Choosing moments to bound the energy of a C₁₁H₁₁ radical with one square in the Hubbard model

The molecule is C₁₁H₁₁, with the SMILES [CH2]C=C(C=C)C(=C)C1=CC=C1. Its 11 carbons, numbered in that order, have one π orbital each, and the 11 bonds are 1–2–3–4–5, 6–7, 8–9–10–11, 3–6, 6–8 and 8–11. The Hamiltonian is H = −t Σ hᵢⱼ + U Σ nᵢ↑nᵢ↓, where hᵢⱼ = Σσ (c†ᵢσ cⱼσ + h.c.) hops along a bond. Here t = 1 and U = 3, so energies are in units of t.

E₀ is the lowest energy of this finite lattice model with 11 π electrons. Which of 10 families of constraints raise a lower bound on it most cheaply?

Bounds are rounded outwards (lower ones down, upper ones up), and in the table of candidates, shares between 1.5% and 2% are rounded down. Unless stated otherwise, gaps and percentages come from the printed numbers.

The Hückel levels are ±2.311, ±1.863, ±1.089, ±1 and 0 (three times), so 11 free electrons leave an open shell, with three in the three orbitals at 0, at a total of −12.53. With the interaction, the best determinant found gives E₀ ≤ −6.1966, and a Lanczos vector of spin 1/2 over 213,444 determinants gives E₀ ≤ −7.0765. Their difference, 0.8799, serves as the correlation energy.

A ground state chosen with total Sᶻ = ½ makes the matrix ⟨A†B⟩ positive semidefinite for A, B in any list of operators, and has ⟨A†(Σnᵢ − 11)⟩ = ⟨A†(Sᶻ − ½)⟩ = 0, so the least ⟨H⟩ under these conditions is a lower bound. The first list has 1, cᵢσ, nᵢ, nᵢ↑nᵢ↓, cᵢ↑cᵢ↓, the spins Sᵢ and their adjoints. Averaging over particle–hole conjugation and the four permutations of the atoms that preserve H leaves 269 unknown moments, and the bound is −12.5274, which up to rounding is no better than dropping the interaction. No state has the optimal moments found. They make atom 2 empty, single and double with probabilities p₀ = 0.000, p₁ = 1.000 and p₂ = 0.000, for which Cauchy–Schwarz limits √(⟨h₁₂⟩² + ⟨h₂₃⟩²) to √(8p₁)(√p₀ + √p₂) = 0.00, yet they have √(1.646² + 1.030²) = 1.94.

At atom 3 the equations of motion are
  [c₃↑, H] = −c₂↑ − c₄↑ − c₆↑ + 3n₃↓c₃↑,
  [n₃↓c₃↑, H] = 3n₃↓c₃↑ − (n₃↓c₂↑ − S⁻₃c₂↓ + c†₂↓c₃↑c₃↓) − (n₃↓c₄↑ − S⁻₃c₄↓ + c†₄↓c₃↑c₃↓) − (n₃↓c₆↑ − S⁻₃c₆↓ + c†₆↓c₃↑c₃↓).
They suggest some of these 10 candidates, each taken together with adjoints, spin-rotated images and i ↔ j:
- Hubbard operators: nᵢ↓cᵢ↑ on the 11 atoms
- bond hops: c†ᵢσ cⱼσ′ on the 11 bonds
- spin-dressed electrons: Sᶻᵢcⱼ↑ + S⁻ᵢcⱼ↓ on the 11 bonds
- pair-dressed holes: c†ⱼ↓cᵢ↑cᵢ↓ on the 11 bonds
- spin-3/2 operators: S⁺ᵢcⱼ↓ on the 11 bonds
- distant charge dressings: nᵢcₖ↑ on the 12 pairs i, k two bonds apart
- distant pair dressings: c†ₖ↓cᵢ↑cᵢ↓ on the 12 pairs i, k two bonds apart
- two-site density matrices: ρ ⪰ 0 on the 11 bonds
- three-site density matrices: ρ ⪰ 0 on the 14 connected triples
- stationarity conditions: ⟨[H, A†B]⟩ = 0, true of any eigenstate, for A and B of the form cᵢ↑ or nᵢ↓cᵢ↑

Each round tries every candidate left. The table gives the share of the remaining gap that it closes, and in brackets the moments that it adds. Of those that close at least 2% and a third of the round's largest share, the best per added moment is kept. A row ends when its family is kept. We stop after six rounds. Figures for sets whose bounds aren't printed use unrounded values.

candidate | round 1 | round 2 | round 3 | round 4 | round 5 | round 6
Hubbard operators | 84% (93) | 74% (72)
bond hops | 75% (346) | 62% (332) | 7% (332) | 18% (288) | 0.2% (278) | 6% (224)
spin-dressed electrons | 0% (231) | 36% (210) | 62% (306)
pair-dressed holes | 50% (200) | 20% (186) | 10% (282) | 8% (438) | 7% (566) | 20% (451)
spin-3/2 operators | 0% (335) | 9% (314) | 1% (410) | 30% (475)
distant charge dressings | 1% (256) | 4% (256) | 11% (328) | 2% (546) | 4% (662) | 13% (601)
distant pair dressings | 1% (237) | 7% (237) | 7% (330) | 1.5% (548) | 3% (664) | 13% (603)
two-site density matrices | 38% (21)
three-site density matrices | 71% (807) | 53% (786) | 38% (761) | 39% (646) | 16% (558)
stationarity conditions | 0% (119) | 0.3% (112) | 1% (86) | 1% (86) | 1% (86) | 9% (64)

round | added | moments | largest block | seconds for the kept set | E₀ ≥ | gap/correlation energy
1 | two-site density matrices | 290 | 16 | 0.09 | −10.4357 | 382%
2 | Hubbard operators | 362 | 16 | 0.1 | −7.9449 | 99%
3 | spin-dressed electrons | 668 | 30 | 0.3 | −7.4087 | 38%
4 | spin-3/2 operators | 1143 | 44 | 0.9 | −7.3084 | 26%
5 | three-site density matrices | 1701 | 44 | 2.8 | −7.2722 | 22%
6 | stationarity conditions | 1765 | 44 | 3.5 | −7.2555 | 20%

The spin-dressed electrons work together with the two-site density matrices: they raise the bound by under 0.001 in round 1, but by 1.200 in round 2. Once the Hubbard operators are in, the gain from bond hops falls from 2.066 to 0.063. Leaving one family out of the final set multiplies its gap by 1.00 (two-site density matrices), 2.9 (Hubbard operators), 2.4 (spin-dressed electrons), 1.03 (spin-3/2 operators), 1.28 (three-site density matrices) and 1.09 (stationarity conditions).

Here are some uncertified moments of the optima found, beside the symmetry-averaged trial state's. Some spin correlations are left out.

moment | round 1 | round 2 | round 6 | trial state
⟨n₁↑n₁↓⟩ | 0.067 | 0.079 | 0.090 | 0.096
⟨n₂↑n₂↓⟩ | 0.067 | 0.122 | 0.127 | 0.132
⟨n₃↑n₃↓⟩ | 0.051 | 0.121 | 0.135 | 0.141
⟨n₆↑n₆↓⟩ | 0.050 | 0.139 | 0.142 | 0.152
⟨n₇↑n₇↓⟩ | 0.050 | 0.064 | 0.076 | 0.087
⟨h₁₂⟩ | 1.360 | 1.362 | 1.338 | 1.376
⟨h₂₃⟩ | 1.191 | 0.958 | 0.911 | 0.882
⟨h₃₆⟩ | 0.957 | 0.843 | 0.849 | 0.822
⟨h₆₇⟩ | 1.134 | 1.187 | 1.132 | 1.208
⟨h₆₈⟩ | 1.112 | 0.909 | 0.879 | 0.816
⟨S₁·S₂⟩ | – | – | −0.440 | −0.450
⟨S₂·S₃⟩ | – | – | −0.222 | −0.185
⟨S₃·S₆⟩ | – | – | −0.168 | −0.155
⟨S₆·S₇⟩ | – | – | −0.335 | −0.355

The mean occupations per one-electron orbital, each rounded on its own, are:

level | round 1 | round 2 | round 6 | trial state
−2.311 | 1.981 | 1.956 | 1.910 | 1.908
−1.863 | 1.957 | 1.925 | 1.889 | 1.881
−1.089 | 1.973 | 1.816 | 1.801 | 1.798
−1.000 | 2.000 | 1.794 | 1.779 | 1.794
0.000 | 1.000 | 1.000 | 1.000 | 1.000
1.000 | 0.0001 | 0.206 | 0.221 | 0.206
1.089 | 0.027 | 0.184 | 0.199 | 0.202
1.863 | 0.043 | 0.075 | 0.111 | 0.119
2.311 | 0.019 | 0.044 | 0.090 | 0.092

With the multipliers checked in interval arithmetic, the families kept give −7.2555 ≤ E₀ ≤ −7.0765. For other values of U, here is the bracket with the first list and Hubbard operators, and the share of it that one more family closes.

U | 1 | 2 | 4 | 8 | 16
E₀ ≤ | −10.295 | −8.492 | −5.982 | −3.535 | −1.875
E₀ ≥ | −10.683 | −9.169 | −6.958 | −4.492 | −2.517
bond hops | 0.2% | 2% | 5% | 4% | 2%
spin-dressed electrons | 68% | 64% | 60% | 60% | 61%
pair-dressed holes | 7% | 6% | 6% | 5% | 3%
spin-3/2 operators | 0.2% | 0.1% | 0.4% | 1% | 0.5%
distant charge dressings | 22% | 15% | 8% | 3% | 1%
distant pair dressings | 18% | 11% | 5% | 1% | 0.1%
two-site density matrices | 0% | 0% | 0% | 1% | 1%
three-site density matrices | 34% | 36% | 39% | 43% | 46%
stationarity conditions | <0.1% | 0.1% | 1% | 1% | 1%